Spectral gap of a quantum graph with 13 vertices and 19 wires

The wires are AB, AG, BD, CG, FH, HI, HJ, IJ, JK, KM of length 1; AH, BC, CF, DE, DL, EF, EG, EI, HK of length 2. The Hamiltonian is −d²/dx², with ψ continuous and outgoing slopes that add up to zero at each vertex, so λ₁ = 0. Bound the gap λ₂. How far does it rise when two vertices are merged?

Bounds are rounded outwards (lower ones down, upper ones up). Percentages and ratios come from the printed bounds.

Cutting DL or KM disconnects the graph, so rearrangement compares it only with an interval of the same length 28 (Nicaise): λ₂ ≥ π²/784 ≥ 0.0125.

From above, take ψ linear on each wire, with A = 3, B = 5, C = 3, D = 7, E = 1, F = −2, G = 3, H = −5, I = −5, J = −7, K = −9, L = 11, M = −10.

wire | ℓ | ∫ψ′² | ∫ψ | ∫ψ²
AB | 1 | 4 | 4 | 49/3
AG | 1 | 0 | 3 | 9
AH | 2 | 32 | −2 | 38/3
BC | 2 | 2 | 8 | 98/3
BD | 1 | 4 | 6 | 109/3
CF | 2 | 25/2 | 1 | 14/3
CG | 1 | 0 | 3 | 9
DE | 2 | 18 | 8 | 38
DL | 2 | 8 | 18 | 494/3
EF | 2 | 9/2 | −1 | 2
EG | 2 | 2 | 4 | 26/3
EI | 2 | 18 | −4 | 14
FH | 1 | 9 | −7/2 | 13
HI | 1 | 0 | −5 | 25
HJ | 1 | 4 | −6 | 109/3
HK | 2 | 8 | −14 | 302/3
IJ | 1 | 4 | −6 | 109/3
JK | 1 | 4 | −8 | 193/3
KM | 1 | 1 | −19/2 | 271/3
all | 28 | 135 | −4 | 714

With its mean removed, λ₂ ≤ 135/(714 − (−4)²/28) = 945/4994 ≤ 0.1893.

On all such functions, ∫ψ′² − 0.18∫ψ² has the diagonal (2.26, 2.26, 1.7, 1.7, 1.52, 1.7, 2.26, 3.58, 2.26, 2.82, 2.26, 0.38, 0.94) and the off-diagonals −1.03 for ℓ = 1 and −0.56 for ℓ = 2. Of its pivots 2.26, 1.79, 1.52, 1.04, 1.22, 1.16, −0.808, 4.77, 2.38, 2.10, 1.55, 0.190, 0.052, one is negative, so these functions' gap exceeds 0.18. The rest of a general ψ vanishes at the vertices, adds its energy without a cross term, and costs at least π²/4. By Cauchy–Schwarz, 1/λ₂ ≤ 1/0.18 + 4/π², so λ₂ ≥ 0.1677. Dividing the wires into equal elements, the same two arguments give:

length | nodes | lower | upper | width/upper | time
1 | 22 | 0.1796 | 0.1830 | 1.9% | 3 ms
1/2 | 50 | 0.18006 | 0.18090 | 0.46% | 4 ms
1/4 | 106 | 0.18017 | 0.18039 | 0.12% | 9 ms
1/8 | 218 | 0.180206 | 0.180258 | 0.029% | 50 ms

On a wire of length ℓ, a solution of energy k² is fixed by its end values, which allows an exact count. The number of levels below k² is Σ⌊kℓ/π⌋ plus the number of negative Gaussian pivots of the vertex matrix with diagonal Σ cot kℓ and off-diagonals −1/sin kℓ.

Here every kℓ is below π, so only the pivots count.

k | pivots, A to M | count
0.42451 | 5.31, 4.19, 3.55, 2.40, 2.78, 2.64, −2.37, 10.6, 5.47, 4.82, 3.53, 0.406, 0.00013 | 1
0.42452 | 5.30, 4.19, 3.55, 2.40, 2.78, 2.64, −2.38, 10.6, 5.47, 4.82, 3.53, 0.406, −3.3×10⁻⁵ | 2

The count alone gives 0.1802087 ≤ λ₂ ≤ 0.1802173, and its lower bound is 14 times the first one.

Merging is one constraint, so the new gap lies between λ₂ and λ₃. The same count gives λ₃ ≤ 0.3555, and is repeated for eight of the 78 pairs, starting where the trial ψ differs most.

merged | trial ψ at its vertices | new λ₂ ≥ | new λ₂ ≤ | change of midpoint
L with M | 11, −10 | 0.30059 | 0.30060 | +67%
C with M | 3, −10 | 0.23720 | 0.23721 | +32%
B with H | 5, −5 | 0.31852 | 0.31853 | +77%
C with I | 3, −5 | 0.22547 | 0.22548 | +25%
E with H | 1, −5 | 0.22953 | 0.22954 | +27%
D with G | 7, 3 | 0.19400 | 0.19401 | +7.7%
B with D | 5, 7 | 0.18603 | 0.18604 | +3.2%
H with I | −5, −5 | 0.18025 | 0.18026 | +0.02%

Among these, the largest rise is 77%, for B with H.